Freezing one spin at a time: a lower bound for a C₁₄H₁₄ dianion with one hexagon in the Hubbard model

The neutral parent is C₁₄H₁₄, with the SMILES [CH2]C(=C)c1cccc(C=C)c1C([CH2])=C. Its 14 carbons, numbered in that order, have one π orbital each, and the 14 bonds are 1–2–3, 4–5–…–10, 11–12–13, 2–4, 4–11, 8–11 and 12–14. The Hamiltonian is H = −t Σ hᵢⱼ + U Σ nᵢ↑nᵢ↓, where hᵢⱼ = Σσ (c†ᵢσ cⱼσ + h.c.) hops along a bond. Here t = 1 and U = 2, so energies are in units of t.

We bound E₀, the lowest energy of this finite lattice model with 16 π electrons, from below using only 14×14 matrices.

Bounds are rounded outwards (lower ones down, upper ones up), unless marked “about”. Gaps and percentages come from the printed numbers.

The Hückel levels are ±2.383, ±1.765, ±1.618, ±1.290, ±0.737, ±0.618 and 0 (twice), so 16 free electrons close a shell below a gap of 0.618. Minimizing the one-body part and the interaction separately gives about −12.82. From above, the best determinant found, which breaks spin symmetry with |n↑ − n↓| up to 0.47, gives −7.457 and a matrix-product state of bond dimension 200 gives E₀ ≤ −8.167, a correlation energy of 0.710.

Every multiplet has a state with eight electrons of each spin. Write H = H↑ + H↓, where H↑ has the up spins' one-body terms and half of the interaction. The down electrons don't move in H↑ (a Falicov–Kimball model), so its minimum is found by freezing them on eight atoms, raising those by 1, and filling the lowest eight levels. H↓ has the same minimum. There are 3,003 patterns, in 1,629 symmetry classes, and all were bounded in interval arithmetic in 0.1 s. These are the lowest eight and the highest two. A bond is cut if just one of its ends holds a frozen electron.

frozen on | equivalent patterns | bonds cut | moving electrons there | energy ≥
{2, 4, 5, 7, 8, 9, 11, 12} | 1 | 7 | 3.23 | −4.8149
{2, 5, 6, 7, 8, 9, 11, 12} | 1 | 8 | 3.24 | −4.8112
{2, 4, 5, 6, 7, 9, 11, 12} | 1 | 8 | 3.24 | −4.8105
{2, 4, 5, 6, 8, 10, 11, 12} | 1 | 8 | 3.26 | −4.7985
{2, 4, 5, 6, 7, 8, 10, 12} | 1 | 9 | 3.26 | −4.7985
{2, 4, 5, 6, 7, 8, 9, 12} | 1 | 8 | 3.26 | −4.7935
{2, 4, 6, 7, 8, 10, 11, 12} | 1 | 8 | 3.27 | −4.7901
{2, 4, 6, 7, 8, 9, 11, 12} | 1 | 7 | 3.27 | −4.7901
{1, 2, 3, 8, 9, 12, 13, 14} | 1 | 5 | not unique | −3.6233
{1, 2, 3, 9, 10, 12, 13, 14} | 1 | 3 | not unique | −3.5122

With {2, 4, 5, 7, 8, 9, 11, 12} frozen, the filled levels are −1.563, −1.153, −1.091, −0.802, −0.206 and 0 (three times), and the next is 1.218. Before rounding, the filled levels add up to the table's first energy, so E₀ ≥ 2×(−4.8149) = −9.6298. That closes 69% of the distance from −12.82 to the upper bound and leaves 206% of the correlation energy.

Nothing yet makes the frozen and the moving electrons share one density, as the two spins do at Sᶻ = 0 in any multiplet. Adding Σ wᵢ(nᵢ↑ − nᵢ↓) to H↑ and subtracting it from H↓ leaves H unchanged, and keeps the halves mirror images. A moving electron now pays wᵢ and a frozen one −wᵢ. The table gives mean densities per spin and atom for the pattern above, each rounded on its own, and tuned values of w, with w₁ = 0.

equivalent atoms | frozen | moving | trial state | w
1, 3 | 0 | 0.84 | 0.70 | 0
2 | 1 | 0.36 | 0.58 | −0.23
4 | 1 | 0.50 | 0.52 | −0.21
5 | 1 | 0.38 | 0.56 | −0.19
6 | 0 | 0.68 | 0.54 | −0.21
7 | 1 | 0.38 | 0.53 | −0.19
8 | 1 | 0.50 | 0.57 | −0.21
9 | 1 | 0.32 | 0.56 | −0.19
10 | 0 | 0.75 | 0.58 | −0.13
11 | 1 | 0.43 | 0.57 | −0.2
12 | 1 | 0.36 | 0.53 | −0.21
13, 14 | 0 | 0.83 | 0.53 | 0

lowest patterns now | bonds cut | filled levels' sum ≥ | Σw over the pattern | energy ≥
{1, 5, 7, 9, 10, 11, 12, 13} | 9 | −5.4561 | −1.11 | −4.3461
{1, 4, 5, 7, 9, 10, 11, 13} | 9 | −5.4557 | −1.11 | −4.3457
{1, 3, 4, 6, 8, 11, 12, 13} | 9 | −5.3828 | −1.04 | −4.3428
{1, 4, 6, 8, 9, 10, 12, 13} | 10 | −5.5019 | −1.16 | −4.3419
{1, 2, 5, 7, 9, 10, 11, 13} | 11 | −5.4716 | −1.13 | −4.3416
{1, 3, 4, 6, 7, 8, 12, 13} | 10 | −5.3714 | −1.03 | −4.3414

So E₀ ≥ 2×(−4.3461) = −8.6922, and the gap shrinks by 64%, to 74% of the correlation energy. For other U and electron numbers N the same steps give:

U | N | a lowest pattern at w = 0 | bonds cut | E₀ ≥ | with tuned w | E₀ ≤ (determinant)
−4 | 16 | {1, 3, 5, 7, 9, 11, 13, 14} | 13 | −40.924 | −40.692 | −38.168
0.5 | 16 | {2, 4, 5, 7, 8, 9, 11, 12} | 7 | −14.875 | −14.538 | −14.452
4 | 16 | {2, 4, 5, 7, 8, 9, 11, 12} | 7 | −3.728 | −2.635 | −0.116
8 | 16 | {2, 4, 5, 7, 8, 9, 11, 12} | 7 | 6.132 | 7.275 | 10.503
16 | 16 | {2, 4, 5, 7, 8, 9, 11, 12} | 7 | 23.418 | 24.319 | 27.516
2 | 14 | {1, 3, 4, 6, 8, 10, 12} | 14 | −12.064 | −12.064 | −10.539
2 | 18 | {2, 4, 5, 6, 7, 8, 9, 11, 12} | 5 | −5.920 | −4.900 | −3.905